Six quantum particles joined as a network of 9 bonds: bounds from springs

Six distinguishable particles of mass 1, except that number 2 has mass 2, move in the three-dimensional continuum at zero total momentum. They are bonded along 12, 13, 14, 23, 24, 26, 34, 35, 36, and H = Σpᵢ²/2mᵢ + Σ_bonds v(r), with ħ = 1. Bound the ground-state energy E for v = √r and v = r⁶.

Bounds are rounded outwards (lower ones down, upper ones up), and the constants in their formulas in the safe direction; error margins can move even an exact value by one in its last digit. Percentages come from the printed numbers.

If the kinetic energy is at least Σap², with each p conjugate to its bond, then E is at least the sum of the lowest levels e(a) of ap² + v. The naive split divides each particle's 1/2m equally among its bonds. Any springs kr²/2 on the bonds give a split that wastes nothing: if their ground state has ⟨r²⟩ = (3/2)D on a bond, then a = kD²/2 and p = Σₗ⟨rₗ·r⟩pₗ/⟨r²⟩ (optimized Hall–Post). In the tables D, a and e are rounded down in turn, and sums count each bond of a row. For k = 1 the normal modes' z = ω² solve (z − 2)(z − 4)(2z³ − 20z² + 54z − 35) = 0, and are 0.952, 2, 3.08, 4, 5.97, so Σω = ΣD ≈ 8.588.
bonds | naive a | D | a
12, 24 | 1/6 + 1/16 = 11/48 | 0.83796 | 0.35108
13, 34 | 1/6 + 1/10 = 4/15 | 0.94492 | 0.44643
14 | 1/6 + 1/6 = 1/3 | 0.99999 | 0.49999
23 | 1/16 + 1/10 = 13/80 | 0.74589 | 0.27817
26 | 1/16 + 1/4 = 5/16 | 0.94152 | 0.44322
35 | 1/10 + 1/2 = 3/5 | 1.28625 | 0.82721
36 | 1/10 + 1/4 = 7/20 | 1.04847 | 0.54964

For v = √r, scaling gives e(a) ≥ 1.83339 a^(1/5). The best springs obey k ∝ 1/D^(3/4), solved by iteration (0.05 s) and rounded.
bond | naive e | e at k = 1 | tuned k | D | a | e
12 (×2) | 1.365 | 1.48708 | 0.91 | 0.89557 | 0.36493 | 1.49863
13 (×2) | 1.407 | 1.56029 | 0.82 | 1.03547 | 0.43960 | 1.55548
14 | 1.471 | 1.59605 | 0.78 | 1.10263 | 0.47415 | 1.57920
23 | 1.274 | 1.41943 | 1 | 0.79381 | 0.31506 | 1.45523
26 | 1.452 | 1.55804 | 0.81 | 1.04806 | 0.44486 | 1.55919
35 | 1.655 | 1.76513 | 0.57 | 1.67653 | 0.80106 | 1.75383
36 | 1.486 | 1.62656 | 0.74 | 1.18715 | 0.52145 | 1.60952
Summing over bonds gives E ≥ 12.882 (naive), 14.05995 (k = 1) and 14.06519 (tuned k). Parabolas α + 0.268 kr²/2 that touch v lie above it, so envelope theory gives Σα + (3/2)Σω ≤ 8.930 + 11.498 × √0.268, and E ≤ 14.883. A Gaussian with variances sD has ⟨H⟩ ≤ 2.8744/s + 11.254 s^(1/4), so E ≤ 14.128 at s = 1.02. Write it as exp(−ρ²/4s). Any function of this hyperradius ρ sees at most −0.76651∇² + 5.7913 √ρ in 15 dimensions, the operator that reproduces those terms, so E ≤ 14.113. A sum of 50 Gaussians reaches 14.090 (15 s).
Thus 14.06519 ≤ E ≤ 14.090. Relative to the best upper bound, the three splits fall short by 8.6%, 0.21% and 0.18%, and the envelope misses by 5.6%. Tuning the springs closes 17% of the gap left at k = 1.

For v = r⁶, scaling gives e(a) ≥ 4.33859 a^(3/4). The best springs obey k ∝ D², solved by iteration (0.05 s) and rounded.
bond | naive e | e at k = 1 | tuned k | D | a | e
12 (×2) | 1.437 | 1.9788 | 0.62 | 1.0322 | 0.3302 | 1.8898
13 (×2) | 1.609 | 2.3695 | 0.73 | 1.1181 | 0.4563 | 2.4087
14 | 1.903 | 2.5797 | 0.8 | 1.1644 | 0.5423 | 2.7417
23 | 1.110 | 1.6618 | 0.51 | 0.9299 | 0.2205 | 1.3960
26 | 1.813 | 2.3567 | 0.72 | 1.1055 | 0.4399 | 2.3434
35 | 2.957 | 3.7632 | 1 | 1.3045 | 0.8508 | 3.8434
36 | 1.974 | 2.7695 | 0.84 | 1.1900 | 0.5947 | 2.9381
Summing over bonds gives E ≥ 15.849 (naive), 21.8275 (k = 1) and 21.8596 (tuned k). Parabolas α + 4.8 kr²/2 that touch v lie below it, so envelope theory gives Σα + (3/2)Σω ≥ −8.135 + 11.127 × √4.8, and E ≥ 16.243. A Gaussian with variances sD has ⟨H⟩ ≤ 2.7819/s + 1326.7 s³, so E ≤ 22.813 at s = 0.163. Functions of its hyperradius see at most −0.74184∇² + 0.27383 ρ⁶ in 15 dimensions, so E ≤ 22.491. A sum of 50 Gaussians reaches 22.160 (2.1 s).
Thus 21.8596 ≤ E ≤ 22.160. Relative to the best upper bound, the three splits fall short by 28%, 1.5% and 1.4%, and the envelope misses by 27%. Tuning the springs closes 10% of the gap left at k = 1.